Weighted cluster bounds for the Hubbard model with exchange on a two-dimensional net with triangles, 8-rings and four sites per cell at n = 1

Spin-½ electrons move on an infinite two-dimensional lattice with sites A, B, C and D in each cell. Each cell's bonds, with the far end's cell offset in brackets, are of four types:
  α: A–C, B–C
  β: A–D, B–D
  γ: C–D
  δ: C–B(1,0), A–C(1,1)
Coordination numbers are 3 for A, B and D, and 5 for C.

  H = Σ_bonds [−t T_ij + J S_i·S_j] + Σ_sites U d_i,

with T_ij = Σ_σ (c†_iσ c_jσ + h.c.), n_i = n_i↑ + n_i↓, d_i = n_i↑ n_i↓ and S_i the spin at i. Here t = 1, J = 0.4 and U = 4. There is n = 1 electron per site, and e is the ground-state energy per site. How well do clusters of 2 to 8 sites bound e from below?

Bounds are rounded outwards (lower ones down, upper ones up), and levels are rounded down unless marked “about”. Unless stated otherwise, gaps and percentages come from the printed numbers.

Single bonds. Sharing each site's terms equally among its bonds writes H − μ Σ n_i, with μ = 2, as a sum of two-site operators h.
  α, 2 per cell (1 = A, 2 = C): h = −T_12 + 0.4 S_1·S_2 + (4/3) d_1 + 0.8 d_2 − (2/3) n_1 − 0.4 n_2. With N = 0 to 4 electrons the lowest levels are 0, −8/15 − (1/15)√229 ≥ −1.5422, −2.7969, −8/15 − (1/15)√229 ≥ −1.5422 and 0.
  β, 2 per cell (1 = A, 2 = D): h = −T_12 + 0.4 S_1·S_2 + (4/3)(d_1 + d_2) − (2/3)(n_1 + n_2). The levels are 0, −5/3, −2.9770, −5/3 and 0.
  γ, 1 per cell (1 = C, 2 = D): h = −T_12 + 0.4 S_1·S_2 + 0.8 d_1 + (4/3) d_2 − 0.4 n_1 − (2/3) n_2. The levels are 0, −8/15 − (1/15)√229 ≥ −1.5422, −2.7969, −8/15 − (1/15)√229 ≥ −1.5422 and 0.
  δ, 2 per cell (1 = C, 2 = B): the same h as γ.
A cell has ⟨Σ n_i⟩ = 4, so e ≥ [2 × (−2.7969) + 2 × (−2.977) − 2.7969 + 2 × (−2.7969) + 2 × 4]/4 ≥ −2.9847.

Upper bounds come from trial states. Uncorrelated sites, filled at random so as to minimize just the on-site terms, have energy 0. A Hartree–Fock state (local spins up to 0.40, hardly any net spin) gives e ≤ −0.7581. Separate strips holding 13/14 of the bonds, in matrix-product states of bond dimension 120, give e ≤ −0.8266. A gap is the distance from a lower bound to −0.8266, relative to the energy 0.8266 gained over the uncorrelated sites.

Anderson's clusters. Averaging a ground state over the lattice's symmetries keeps its energy and gives equivalent terms equal means. The equivalent sites are A ~ B. So if a cluster operator h has the same total coefficient, for each type of term, as one cell of H − μ Σ n_i, then 4e − 4μ = ⟨h⟩, which is at least the lowest level λ of h over all sectors of particle number and Sᶻ. Each bound has its own best μ, and a cluster's means refer to a mixture of the lowest states of h with the right density. Several clusters (I, II, …) may share h, and then their λ add. In equal sharing, each of them counts once for every symmetric copy that it has per cell. The table gives the lower bound on e when each total is shared equally, and when the shares are optimized. Sites are named by position, so B10 is site B of cell (1,0).
row | sites | shape | bonds | largest sector | equal weights | optimized | gap | seconds
(a) | A00 C00 D00; A00 C11 D11 | triangle; path | 1α 1β 1γ; 1γ 1δ | 9 | −1.9535 | −1.8133 | 119% | 0.1
(b) | A00 C00 D00; A00 D00 C11 | triangle; path | 1α 1β 1γ; 1β 1δ | 9 | −1.7887 | −1.7583 | 113% | 0.1
(c) | A00 C00 D00 B10 | triangle, one dangling site | 1α 1β 1γ 1δ | 36 | −1.6705 | −1.6562 | 100% | <0.1
(d) | A00 C00 D00 C11 | triangle, one dangling site | 1α 1β 1γ 1δ | 36 | −1.3513 | −1.2864 | 56% | <0.1
(e) | A00 B00 C00 D00 B10 | two triangles, one dangling site | 2α 2β 1γ 1δ | 100 | −1.3496 | −1.3067 | 58% | 0.2
(f) | A00 B00 C00 D00 C11 | two triangles, one dangling site | 2α 2β 1γ 1δ | 100 | −1.3408 | −1.2228 | 48% | 0.2
(g) | A00 A11 B11 C11 D11 B21 | two triangles, two dangling sites | 2α 2β 1γ 2δ | 400 | −1.0947 | −1.0767 | 30% | 0.3
(h) | C00 A10 B10 C10 D10 C21 | two triangles, two dangling sites | 2α 2β 1γ 2δ | 400 | −1.2567 | −1.2115 | 47% | 0.4
(i) | A00 B00 C00 D00 B11 C11 D11 | three triangles | 3α 3β 2γ 1δ | 1225 | −1.4187 | −1.1329 | 37% | 3
(j) | A00 C01 A11 B11 C11 D11 B21 | two triangles, three dangling sites | 2α 2β 1γ 3δ | 1225 | −1.1329 | −1.0222 | 24% | 2
(k) | A00 B00 C00 D00 A10 B10 C10 D10 | four triangles | 4α 4β 2γ 1δ | 4900 | −1.3509 | −1.0851 | 31% | 15
(l) | A00 C01 A11 B11 C11 D11 B21 C22 | two triangles, four dangling sites | 2α 2β 1γ 4δ | 4900 | −1.0918 | −0.9888 | 20% | 5
With equal weights (i), (j) and (k) each lose to some smaller cluster. Optimized, (g) with 6 sites beats every equal-weight row. At equal size, optimized (j) beats (i) and (l) beats (k) despite having fewer bonds.

Number the sites as listed, from 1. Row (a) has bonds α 12, β 13, γ 23 in I and γ 23, δ 12 in II. Its optimized weights, at μ = 2.21, round to
  h on I = −2 T_12 − 2 T_13 − 0.89 T_23 + 0.8 S_1·S_2 + 0.8 S_1·S_3 + 2.43 S_2·S_3 + 6.13 d_1 + 1.4 d_2 + 4.22 d_3 − 4.37 n_1 − 1.7 n_2 − 2.32 n_3.
  h on II = −0.11 T_23 − 2 T_12 − 2.03 S_2·S_3 + 0.8 S_1·S_2 + 1.87 d_1 + 2.6 d_2 − 0.22 d_3 − 0.05 n_1 − 0.51 n_2 + 0.11 n_3.
With 0, 1, 2, … electrons the lowest levels are about 0.00, −6.56, −12.115, −12.104, −12.092, −9.03, −5.03 on I; 0.00, −2.30, −3.992, −3.989, −3.990, −0.61, 3.35 on II. The proved minima give e ≥ [−12.1146 − 3.9917 + 2.21 × 4]/4 ≥ −1.8166. A separate certificate, not shown, has less rounded coefficients, and its own minima over all particle numbers give −1.8133.

Row (f) has bonds α 13 23, β 14 24, γ 34, δ 15. Its optimized weights, at μ = 2.37, round to
  h = −1.51 T_13 − 0.49 T_23 − 1.47 T_14 − 0.53 T_24 − T_34 − 2 T_15 + 0.53 S_1·S_3 + 0.27 S_2·S_3 + 0.57 S_1·S_4 + 0.23 S_2·S_4 + 0.4 S_3·S_4 + 0.8 S_1·S_5 + 7.94 d_1 + 0.06 d_2 + 2.06 d_3 + 1.94 d_5 + 4 d_4 − 4.5 n_1 − 0.24 n_2 − 2.03 n_3 − 0.34 n_5 − 2.37 n_4.
The levels are about 0.00, −6.52, −11.51, −13.03, −14.370, −14.371, −14.374, −13.77, −11.92, −8.31, −2.96. The proved minimum gives e ≥ [−14.3741 + 2.37 × 4]/4 ≥ −1.2236. A separate certificate with less rounded coefficients gives −1.2228.

Row (g) has bonds α 24 34, β 25 35, γ 45, δ 14 46. Its optimized weights, at μ = 2.13, round to
  h = −2(T_24 + T_34)/2 − 2(T_25 + T_35)/2 − T_45 − 2(T_14 + T_46)/2 + 0.8(S_2·S_4 + S_3·S_4)/2 + 0.8(S_2·S_5 + S_3·S_5)/2 + 0.4 S_4·S_5 + 0.8(S_1·S_4 + S_4·S_6)/2 + 3.46(d_1 + d_6)/2 + 4.54(d_2 + d_3)/2 + 4 d_4 + 4 d_5 − 0.57(n_1 + n_6)/2 − 3.69(n_2 + n_3)/2 − 2.13 n_4 − 2.13 n_5.
The levels are about 0.00, −4.75, −9.05, −10.63, −11.97, −12.823, −12.827, −12.72, −11.55, −10.04, −7.50, −4.61, −1.04. The proved minimum gives e ≥ [−12.8268 + 2.13 × 4]/4 = −1.0767.

Row (l) has bonds α 35 45, β 36 46, γ 56, δ 15 24 38 57. In its certificate, at μ = 2.18, h is the sum over rows of the coefficient times the average of the operators.
operators | equal share | mean at equal shares (uncertified) | optimized coefficient, rounded
T_ij on δ bonds, total −2:
  T_15, T_57 | 1/2 | 0.89 | −1.14
  T_24, T_38 | 1/2 | 1.00 | −0.86
d_i on A and B, total 8:
  d_1, d_7 | 1/2 | 0.11 | 0.69
  d_3, d_4 | 1/2 | 0.11 | 7.31
d_i on C, total 4:
  d_2, d_8 | 2/3 | 0.06 | −0.1
  d_5 | 1/3 | 0.16 | 4.1
S_i·S_j on δ bonds, total 0.8:
  S_1·S_5, S_5·S_7 | 1/2 | −0.24 | 0.79
  S_2·S_4, S_3·S_8 | 1/2 | −0.31 | 0.01
n_i on A and B, total −4.36:
  n_1, n_7 | 1/2 | 1.08 | −0.13
  n_3, n_4 | 1/2 | 0.95 | −4.23
n_i on C, total −2.18:
  n_2, n_8 | 2/3 | 0.99 | 0.08
  n_5 | 1/3 | 0.97 | −2.26
The terms that leave no choice add −2(T_35 + T_45)/2 − 2(T_36 + T_46)/2 − T_56 + 4 d_6 + 0.8(S_3·S_5 + S_4·S_5)/2 + 0.8(S_3·S_6 + S_4·S_6)/2 + 0.4 S_5·S_6 − 2.18 n_6.
The levels are about 0.00, −4.80, −9.13, −10.93, −11.96, −12.37, −12.664, −12.674, −12.677, −12.677, −12.46, −12.18, −11.44, −10.10, −7.88, −4.75, −1.44. The proved minimum gives e ≥ [−12.6774 + 2.18 × 4]/4 ≥ −0.9894. A separate certificate with less rounded coefficients gives −0.9888. Equal weights let ⟨n_1⟩ exceed ⟨n_3⟩ by 0.13, and the optimum brings both to about 1.01.

Reweighting (l) gains 0.1030, or 39% of its gap at equal weights. By the unrounded bounds of separate runs, reweighting only n_i gives 9% of that gain, only d_i gives 6%, only S_i·S_j gives 4% and only T_ij gives 1%. Reweighting all but n_i gives 24%, all but d_i gives 21%, all but S_i·S_j gives 98% and all but T_ij gives 99%.

The gap 0.1622 of (l) splits among the terms of H by the difference of their uncertified means:
term | coefficient per site | mean in the bound | in the best trial state | part of the gap
T_ij on α bonds | −0.5 | 0.56726 | 0.53048 | 0.018
T_ij on β bonds | −0.5 | 0.92460 | 0.86161 | 0.031
T_ij on γ bonds | −0.25 | 0.42350 | 0.30389 | 0.030
T_ij on δ bonds | −0.5 | 1.00908 | 0.67500 | 0.167
d_i on A and B | 2 | 0.12520 | 0.09751 | −0.055
d_i on C | 1 | 0.13966 | 0.12229 | −0.017
d_i on D | 1 | 0.10471 | 0.09251 | −0.012
S_i·S_j on α bonds | 0.2 | −0.10416 | −0.13194 | −0.006
S_i·S_j on β bonds | 0.2 | −0.28301 | −0.31968 | −0.007
S_i·S_j on γ bonds | 0.1 | 0.01783 | 0.06144 | 0.004
S_i·S_j on δ bonds | 0.2 | −0.25779 | −0.21364 | 0.009

Result: −0.9888 ≤ e ≤ −0.8266, a gap of 20%. The lower bound comes from the separate certificate for row (l). The best mean-field energy found, −0.7581, is too high by 0.0685 to 0.2307.